Boundary terms in a cluster bound for the Hubbard model on a two-dimensional net with four-rings, 12-rings and six sites per cell at n = 1/3

Spin-½ electrons move on an infinite two-dimensional lattice with sites A, B, C, D, E and F in each cell. Each cell's bonds, with the far end's cell offset in brackets, are of four types:
  α: A–D, C–E
  β: B–D, B–E, D–F, E–F
  γ: A–C(1,0)
  δ: D–E(0,1)
Coordination numbers are 2 for A, B, C and F, and 4 for D and E.

  H = −Σ_bonds t T_ij + Σ_sites U d_i,

with T_ij = Σ_σ (c†_iσ c_jσ + h.c.), n_i = n_i↑ + n_i↓ and d_i = n_i↑ n_i↓. Here t = 1 and U = 2. There are n = 1/3 electrons per site, or 2 per cell, and e is the ground-state energy per site.

Take the cluster A00 B00 D00 E01 C10, with sites numbered 1 to 5 in that order. Sites are named by position, so B10 is site B of cell (1,0). Which equalities between the means of equivalent operators raise its lower bound on e most, starting from equal weights?

Bounds are rounded outwards (lower ones down, upper ones up). Gaps and percentages come from the printed numbers.

Averaging a ground state over the lattice's symmetries keeps its energy and gives equivalent terms equal means. The equivalent sites are A ~ C, B ~ F and D ~ E. So if a cluster operator h has the same total coefficient, for each type of term, as one cell of H − μ Σ n_i, then 6e − 2μ = ⟨h⟩, which is at least the lowest level λ of h over all sectors of particle number and Sᶻ. Each bound has its own best μ, and a cluster's means refer to a mixture of the lowest states of h with the right density. The cluster has the bonds α 13, β 23, γ 15, δ 34. Equal weights give
  h = −2 T_13 − 4 T_23 − (T_15 + T_34) + 2(d_1 + d_3 + d_4 + d_5) + 4 d_2 − μ[(n_1 + n_3 + n_4 + n_5) + 2 n_2],
and e ≥ −1.1307 at μ ≈ −3.02. The largest sector has 100 states. Some of the means that should agree are (uncertified)
  d_1 0.022, d_5 0.0001;
  d_3 0.165, d_4 0.001;
  n_1 0.365, n_5 0.037;
  n_3 0.880, n_4 0.086.

Upper bounds come from trial states. Uncorrelated sites, filled at random so as to minimize just the on-site terms, have energy 0. A Hartree–Fock state with no appreciable local spins and about equal densities on equivalent sites gives e ≤ −0.7598. Separate strips holding 15/16 of the bonds, in matrix-product states of bond dimension 50, give e ≤ −0.7418. A gap is the distance from a lower bound to −0.7598, relative to the energy 0.7598 gained over the uncorrelated sites.

If operators O₁ and O₂ are equivalent in the lattice, a multiple of O₁ − O₂ may be added to h, and the best one forces ⟨O₁⟩ = ⟨O₂⟩. We write X_ij = Σ_σ (c†_iσ c_jσ + h.c.) n_i,−σ. For the five types of operator whose means disagree most, among simple ones on up to three orbitals, imposing just the most violated relation gives
  n_3 − n_4, with mean 0.794: e ≥ −0.9627;
  n_1 − n_5, with mean 0.328: e ≥ −1.0698;
  X_34 − X_43, with mean 0.210: e ≥ −1.1012;
  d_3 − d_4, with mean 0.164: e ≥ −1.0339;
  X_15 − X_51, with mean 0.029: e ≥ −1.1256.
Each step below makes such trials and keeps the best, reoptimizing all coefficients. An arrow is a translation, and ~ another symmetry.
step | O₁ | O₂ | their sites | ⟨O₁⟩, ⟨O₂⟩ before | both after | lower bound | its rise as a share of the starting gap
1 | n_3 | n_4 | D00 ~ E01 | 0.880, 0.086 | 0.550 | −0.9627 | 45%
2 | n_1 | n_5 | A00 ~ C10 | 0.326, 0.043 | 0.183 | −0.9192 | 12%
3 | X_34 | X_43 | D00 E01 ~ E01 D00 | 0.266, 0.189 | 0.246 | −0.9166 | 0.7%
4 | X_15 | X_51 | A00 C10 ~ C10 A00 | 0.025, 0.014 | 0.022 | −0.9161 | 0.1%

Steps 3 and 4 bring in operators that h did not contain. Rounded to three decimals, the final certificate, at μ = −2.501, adds to h
  1.757(n_3 − n_4) + 1.581(n_1 − n_5) + 0.412(X_34 − X_43) + 0.591(X_15 − X_51).
With 0, 1, 2, … electrons the lowest levels are about 0.00, −0.494, −0.494, 0.24, 1.52, 3.81, 6.92, 12.64, 19.06, 29.87, 42.01. The proved minimum gives e ≥ [−0.4944 − 2.501 × 2]/6 ≥ −0.9161.

Optimizing the weights of H's terms imposes 4 relations and gives −0.9161. Whole families add next to nothing to that. The trials were of X_ij and n_i d_j, alone and in combination.

The gap 0.1563 of the best bound splits among the terms of H by the difference of their uncertified means:
term | coefficient per site | mean in the bound | in the best trial state | part of the gap
d_i on A and C | 2/3 | 0.004 | 0.011 | 0.005
d_i on B and F | 2/3 | 0.009 | 0.020 | 0.007
d_i on D and E | 2/3 | 0.044 | 0.064 | 0.013
T_ij on α bonds | −1/3 | 0.615 | 0.592 | 0.008
T_ij on β bonds | −2/3 | 0.776 | 0.674 | 0.068
T_ij on γ bonds | −1/6 | 0.355 | 0.352 | 0.001
T_ij on δ bonds | −1/6 | 1.033 | 0.707 | 0.054

Result: −0.9161 ≤ e ≤ −0.7598, a gap of 21%. The lower bound comes from step 4, as worked above.